Inversion of isocyanamide with a breathing coordinate

In isocyanamide (SMILES [C-]#[N+]N), let x be the part of the nuclei's displacement that changes sign when the pyramid at the N of NH₂ inverts, and y the accompanying part that does not, in mass-weighted units of 0.702 and 0.213 √u Å. In cm⁻¹, on the whole plane,

H = −34.2 ∂²/∂x² − 371 ∂²/∂y² + V(x) + 4880(y − x²)², V = −4514x² + 2608x⁴.

The surface was fitted to CCSD(T)/def2-TZVPP energies near the valley, for |x| ≤ 1.25 (rms error 80 cm⁻¹); the rounded numbers define H. With other modes frozen and an approximate barrier, its splittings can be far from the molecule's. Bound the lowest levels that are even and odd in x, E₀ and E₁, and δ = E₁ − E₀. All claims are about this model, not about experiment.

Bounds, including intermediate ones, derived ones and any figure marked "at least", are rounded outwards (lower ones down, upper ones up). Percentages and values of δ come from the printed numbers.

The valley y = x² has minima of −1953.2 at x = ±0.930. At each x, the motion in y is an oscillator with ground energy √(371·4880) ≥ 1345.540. Replacing it by that number lowers H (Brattsev and Epstein's form of the Born–Oppenheimer bound). The remaining −34.2 d²/dx² + V has certified levels above −1419.659 and −1418.951, so E₀ and E₁ are at least −74.119 and −73.411.

The same oscillator state, f(x)exp(−a(y − x²)²/2) with a = √(4880/371), gives Born and Huang's upper bounds. Its dependence on x adds 2·34.2·ax² ≤ 248.1x² to V, and the levels are at most 117.357 and 118.751. Holding the Gaussian at y = 0.75 instead turns V into 2745 − 11834x² + 7488x⁴, and gives 291.645 and 291.661.

For a convergent lower bound, set aside 0.2 of the spring as a fixed oscillator:

4880(y − x²)² = 976(y − 0.75)² + 3904S² − (976/0.8)(x² − 0.75)², S = y − 0.75 − (x² − 0.75)/0.8.

V plus the negative term is about −7404.17 + 3423.2x² + 1388(x² − 2.2)². So H is two oscillators, with quanta 684.32 and 1203.5, plus squares. Bazley and Fox's S² ≥ SPS, with P the projector on products of N states in x, of one parity, and L in y, and the like for the other square, leaves a finite matrix. The upper ends are Ritz values in (N + 1) × (L + 1) states. Past 8 × 6, each row is the tightest on E₀ of three sizes tried.

N × L | E₀ | E₁ | δ | time
3 × 2 | [−2186, 281] | [−1444, 237] | [−1725, 2423] | 20 ms
4 × 3 | [−631, 137] | [−216, 128] | [−353, 759] | 30 ms
6 × 4 | [−16, 80] | [−9, 79] | [−89, 95] | 30 ms
8 × 6 | [48, 62] | [50, 63] | [−12, 15] | 40 ms
11 × 8 | [57.3, 59.1] | [58.2, 60.0] | [−0.9, 2.7] | 70 ms
11 × 14 | [58.582, 58.628] | [59.490, 59.518] | [0.862, 0.936] | 200 ms
15 × 19 | [58.61779, 58.61822] | [59.51162, 59.51189] | [0.89340, 0.89410] | 500 ms

This passes the adiabatic lower bound at 6 × 4. Relative to the zero-point energy 2010, that bound is off by 6.6%, Born and Huang's by 2.9% and the fixed Gaussian's by 12%. For this model of isocyanamide, the best bounds above give 0.89340 ≤ δ ≤ 0.89410. Differences of one-sided bounds are not bounds: the valley alone gives δ ≈ 0.708 (too low), Born and Huang's state gives δ ≈ 1.394 (too high) and the fixed Gaussian gives δ ≈ 0.016 (too low). E₀ lies below the saddle's energy plus the zero-point energy in y, by at least 1200.

Gaps and ratios use the printed bounds unless stated. Intermediate decimals and uncertified values are each rounded from full precision.